A Lovász matrix for seven Pauli strings on four qubits

Each site has a spin ½ with Pauli matrices X, Y, Z, and a string is a product of these. Enclose the lowest eigenvalue E₀ of
  (a) H = Z₄ − X₁Z₃ + X₂X₃ − X₂Z₃ + Z₂Z₃ − Z₂Y₃ − X₁X₃X₄
  (b) H = −Z₄ − 4X₁Z₃ − X₂X₃ − 2X₂Z₃ + 4Z₂Z₃ + 2Z₂Y₃ + 3X₁X₃X₄

Bounds are rounded outwards (lower ones down, upper ones up). Percentages come from the rounded numbers as printed.

(a) These terms anticommute:
  Z₄ with X₁X₃X₄
  X₁Z₃ with X₂X₃, Z₂Y₃, X₁X₃X₄
  X₂X₃ with X₂Z₃
  X₂Z₃ with Z₂Z₃, X₁X₃X₄
  Z₂Z₃ with Z₂Y₃, X₁X₃X₄
  Z₂Y₃ with X₁X₃X₄
On any set of mutually anticommuting strings P, Σ⟨P⟩² ≤ 1, because the operator Σ⟨P⟩P has the mean Σ⟨P⟩² and squares to that same number. These inequalities can be added with weights. The weighted sets
  2 × {X₁Z₃, X₂X₃}
  2 × {X₂X₃, X₂Z₃}
  2 × {X₁Z₃, Z₂Y₃, X₁X₃X₄}
  2 × {X₂Z₃, Z₂Z₃, X₁X₃X₄}
  2 × {Z₂Z₃, Z₂Y₃, X₁X₃X₄}
  3 × {Z₄, X₁X₃X₄}
add up to 3⟨Z₄⟩² + 4⟨X₁Z₃⟩² + 4⟨X₂X₃⟩² + 4⟨X₂Z₃⟩² + 4⟨Z₂Z₃⟩² + 4⟨Z₂Y₃⟩² + 9⟨X₁X₃X₄⟩² ≤ 13. By Cauchy–Schwarz, with each squared coupling divided by its coefficient in that sum,
  ⟨H⟩² ≤ 13·(1/3 + 1/4 + 1/4 + 1/4 + 1/4 + 1/4 + 1/9) = 793/36,
so E₀ ≥ −4.6934.

The strings X₂Z₃, Z₂Z₃, Z₂Y₃, X₁Z₃, X₂X₃ form an odd cycle in which only neighbours anticommute, so such sets need not be optimal. Write H = Σ hₖPₖ, in the order of H's terms. For a real symmetric N ⪰ 0, the operator Σ NₖₗPₖPₗ is a sum of squares, and the entries of anticommuting pairs drop out of it. With Nₖₗ = −3hₖhₗ for commuting pairs, take N =
  [10, 3, −3, 3, −3, 3, −2]
  [3, 6, −2, −3, 3, 3, −1]
  [−3, −2, 6, −2, −3, 3, 3]
  [3, −3, −2, 6, −3, −3, −1]
  [−3, 3, −3, −3, 6, −2, −1]
  [3, 3, 3, −3, −2, 6, 1]
  [−2, −1, 3, −1, −1, 1, 2]
It is positive semidefinite, since
  xᵀNx = (1/2)(−2x₁ − x₂ + 3x₃ − x₄ − x₅ + x₆ + 2x₇)² + (1/6)(−x₂ + 3x₃ − x₄ − 3x₅ + 3x₆)² + (−2x₁ + x₂ − 2x₄ + 2x₅)² + (2x₁ + 2x₂ − x₄ + 2x₆)² + (1/3)(x₂ + x₄)².
All cross terms cancel in 3H² + Σ NₖₗPₖPₗ = 3·7 + 42. So H² ≤ 21 and E₀ ≥ −√21 ≥ −4.5826.

For an upper bound, take these blocks side by side (unnormalized, with Z = 1 on ↑):
  |↑↑⟩ − 7|↑↓⟩ − |↓↑⟩ + 7|↓↓⟩ on sites 1 and 4, with ⟨X₁⟩ = −1, ⟨Z₄⟩ = −24/25, ⟨X₁X₄⟩ = 7/25
  −i|↑↑⟩ + 5|↑↓⟩ + (−2 − i)|↓↑⟩ + (−2 + i)|↓↓⟩ on sites 2 and 3, with ⟨X₃⟩ = 1/6, ⟨Z₃⟩ = ⟨Z₂Z₃⟩ = −2/3, ⟨X₂X₃⟩ = −11/18, ⟨X₂Z₃⟩ = 11/18, ⟨Z₂Y₃⟩ = 1/2
A term's mean is the product of its parts' means in the blocks. This gives ⟨H⟩ = −24/25 − (−1)·(−2/3) − 11/18 − 11/18 − 2/3 − 1/2 − (7/25)·(1/6) = −914/225 ≤ −4.0622.

Hence −4.5826 ≤ E₀ ≤ −4.0622, a gap of 13% of the trial energy's depth below the spectrum's mean (at 0). Numerically (uncertified) E₀ ≈ −4.2310, so the lower bound has 68% of the slack.

(b) The weighted sets
  2 × {X₁Z₃, X₂X₃}
  3 × {X₁Z₃, Z₂Y₃, X₁X₃X₄}
  4 × {X₂Z₃, Z₂Z₃, X₁X₃X₄}
  1 × {Z₂Z₃, Z₂Y₃, X₁X₃X₄}
  1 × {Z₄, X₁X₃X₄}
add up to ⟨Z₄⟩² + 5⟨X₁Z₃⟩² + 2⟨X₂X₃⟩² + 4⟨X₂Z₃⟩² + 5⟨Z₂Z₃⟩² + 4⟨Z₂Y₃⟩² + 9⟨X₁X₃X₄⟩² ≤ 11. By Cauchy–Schwarz,
  ⟨H⟩² ≤ 11·(1 + 16/5 + 1/2 + 4/4 + 16/5 + 4/4 + 9/9) = 1199/10,
so E₀ ≥ −10.9499.

With Nₖₗ = −3hₖhₗ for commuting pairs, take N =
  [27, −12, −3, −6, 12, 6, −2]
  [−12, 62, 12, −24, 48, −17, 9]
  [−3, 12, 13, 2, 12, 6, 9]
  [−6, −24, 2, 19, −26, 12, 1]
  [12, 48, 12, −26, 57, −8, 9]
  [6, −17, 6, 12, −8, 14, 4]
  [−2, 9, 9, 1, 9, 4, 7]
It is positive semidefinite, since
  xᵀNx = (1/7)(−2x₁ + 9x₂ + 9x₃ + x₄ + 9x₅ + 4x₆ + 7x₇)² + (1/70)(−3x₁ + 3x₂ + 10x₃ + 5x₄ + 3x₅ + 6x₆)² + (1/74)(−11x₁ − 51x₂ + 37x₄ − 55x₅ + 22x₆)² + (1/151330)(1207x₁ − 297x₂ + 818x₅ + 546x₆)² + (1/449900)(2583x₁ − 2522x₂ + 1100x₆)² + (3/43450)(−6x₁ + 79x₂)² + (65/316)x₁².
All cross terms cancel in 3H² + Σ NₖₗPₖPₗ = 3·51 + 199. So H² ≤ 352/3 and E₀ ≥ −4√66/3 ≥ −10.8321.

For an upper bound, start from the uniform mixture with X₁Z₃ = Z₄ = 1, Z₂Z₃ = −1. With c = cos θ and s = sin θ, U = exp(iθG/2) has U†PU = cP + i·sPG if P anticommutes with G. Apply U in turn for
  G = Y₃X₄, c₁ = 24/25, s₁ = 7/25
  G = Y₂, c₂ = 15/17, s₂ = 8/17
  G = X₁Z₂X₃, c₃ = 24/25, s₃ = −7/25
Only products of the fixed strings have nonzero means in the starting state, so ⟨Z₄⟩ = c₁ = 24/25, ⟨X₁Z₃⟩ = c₁c₃ = 576/625, ⟨X₂X₃⟩ = 0, ⟨X₂Z₃⟩ = c₁s₂ = 192/425, ⟨Z₂Z₃⟩ = −c₁c₂c₃ = −1728/2125, ⟨Z₂Y₃⟩ = c₁s₃ = −168/625, ⟨X₁X₃X₄⟩ = −s₁ = −7/25. This gives ⟨H⟩ = −24/25 − 4·(576/625) − 2·(192/425) + 4·(−1728/2125) + 2·(−168/625) + 3·(−7/25) ≤ −10.1802.

Hence −10.8321 ≤ E₀ ≤ −10.1802, a gap of 6.4% of the trial energy's depth below the spectrum's mean (at 0). Numerically E₀ ≈ −10.3433, so the lower bound has 75% of the slack.